Local energies of the spin-1 Heisenberg asymmetric sawtooth chain

Each cell n ∈ ℤ has spins aₙ and bₙ of length 1 (ħ = 1), and

H = Σₙ [−aₙ·bₙ + bₙ·aₙ₊₁ + 0.25 aₙ·aₙ₊₁].

Bound the ground-state energy per cell, e, by Barta's inequality with Jastrow functions.

Bounds are rounded outwards (lower ones down, upper ones and ⟨H⟩ up), but a fraction's decimal after ≈ is rounded to the nearest. Gaps come from the printed bounds.

Turning a₁, b₁, a₃, b₃, … by π about z leaves no positive off-diagonal element. The ground state is then nonnegative, so for any ψ > 0, e is an average of the local energy Hψ/ψ per cell over configurations, and at least its minimum. For spins of length s and z component m, put ψ = φ Π √binomial(2s, s + m). A step from m to m ± 1 then contributes s ∓ m in place of a square root. A pattern lists the sites in the order a₁, b₁, a₂, … and repeats. In patterns, +, 0 and − are m = 1, 0 and −1.

For φ = 1 the local energy is 0.25 on ++, −1.75 on +0, −3.75 on +−, −2.25 on 0+, −3.25 on ++0− and −4.75 on ++−−, and a search of all patterns finds nothing lower than −4.75.

For φ = Πₙ u^((aᶻₙ)²) v^((bᶻₙ)²), lowering aᶻₙ and raising bᶻₙ multiplies φ by u^(−2aᶻₙ + 1) v^(2bᶻₙ + 1); lowering bᶻₙ and raising aᶻₙ₊₁, by u^(2aᶻₙ₊₁ + 1) v^(−2bᶻₙ + 1); lowering aᶻₙ and raising aᶻₙ₊₁, by u^(−2aᶻₙ + 2aᶻₙ₊₁ + 2) (with the values before the move).

pattern | local energy | at u = 7/5, v = 7/6
++ | 0.25 | 0.2500
+0 | 0.25 − 2u⁻¹v | −1.4167
+− | 0.25 − 4u⁻¹v⁻¹ | −2.1990
0+ | −2uv⁻¹ − 0.25u² | −2.8900
00 | −2uv − 0.25u² | −3.7567
++−− | −2.25 − 0.5u⁻² − 2u⁻¹v⁻¹ | −3.7296
0+00 | −uv⁻¹ − uv − 0.25u² | −3.3233

Each piece of the local energy depends on at most three consecutive spins, so a configuration is a path through overlapping words, and the lowest is a cycle. The table shows a few, including the lowest from a search of them all, the pattern 00, so e ≥ −1127/300 ≈ −3.7567.

For φ = Πₙ u^((aᶻₙ)² + (bᶻₙ)²) v^(aᶻₙbᶻₙ) w^(bᶻₙaᶻₙ₊₁), lowering aᶻₙ and raising bᶻₙ multiplies φ by u^(−2aᶻₙ + 2bᶻₙ + 2) v^(aᶻₙ − bᶻₙ − 1) w^(−bᶻₙ₋₁ + aᶻₙ₊₁); lowering bᶻₙ and raising aᶻₙ₊₁, by u^(−2bᶻₙ + 2aᶻₙ₊₁ + 2) v^(−aᶻₙ + bᶻₙ₊₁) w^(bᶻₙ − aᶻₙ₊₁ − 1); lowering aᶻₙ and raising aᶻₙ₊₁, by u^(−2aᶻₙ + 2aᶻₙ₊₁ + 2) v^(−bᶻₙ + bᶻₙ₊₁) w^(−bᶻₙ₋₁ + bᶻₙ).

pattern | local energy | at u = 8/7, v = 4/3, w = 10/13
++ | 0.25 | 0.2500
+0 | 0.25 − w − v | −1.8526
+− | 0.25 − 2(u⁻²vw² + u⁻²v²w) | −3.052104
0+ | −w − v − 0.25u² | −2.4291
00 | −u²v⁻¹ − u²w⁻¹ − 0.25u² | −3.0041
++−− | −2.25 − 2u⁻²v⁻²w − 0.5u⁻²v⁻²w² | −3.0400
+−0− | −0.25 − 2u⁻²vw − 0.5(w² + v²) | −3.0053
+−−+ | 1.75 − 2u⁻²vw⁻² − 0.5u⁻²v²w⁻² | −2.8506

With words of five spins, the search finds no cycle below the pattern +−, so e ≥ −3.0522.

A matrix-product state of bond dimension 32 gives e ≤ −2.716. Each row below optimizes one factor for every product of z components of its type and of even degree. Distances count places in the order above. The factors printed above were simplified, so a row of the same type can do better. A gap is the distance to −2.716 as a fraction of |e| ≈ 2.716.

products | factors | e ≥ | gap | some lowest patterns | ⟨H⟩ in ψ | time
one site | 2 | −3.734 | 37% | 00, ++−− | −2.057 | 0.01 s
pairs, distance ≤ 1 | 4 | −3.020 | 11% | +−, 00, −+ | −2.403 | 0.02 s
pairs, distance ≤ 2 | 6 | −2.983 | 9.8% | +−, 00, −+ | −2.568 | 0.06 s
pairs, distance ≤ 3 | 8 | −2.910 | 7.1% | 00, ++−−, +−−+ | −2.616 | 0.3 s
degree ≤ 4, distance ≤ 1 | 6 | −2.966 | 9.2% | 00, ++−−, +00− | −2.438 | 0.03 s
degree ≤ 4, distance ≤ 2 | 16 | −2.913 | 7.3% | 00, −+, ++−− | −2.576 | 0.2 s

So local energies and that state give −2.910 ≤ e ≤ −2.716. The lower bound comes from the optimized factors of the row “pairs, distance ≤ 3”, by a separate certificate that is not printed. For comparison, locally translation-invariant density matrices on seven spins give e ≥ −2.761 (0.8 s), a gap of 0.045, which is 4.3 times narrower than the 0.194 of local energies. Altogether, with those density matrices, −2.761 ≤ e ≤ −2.716.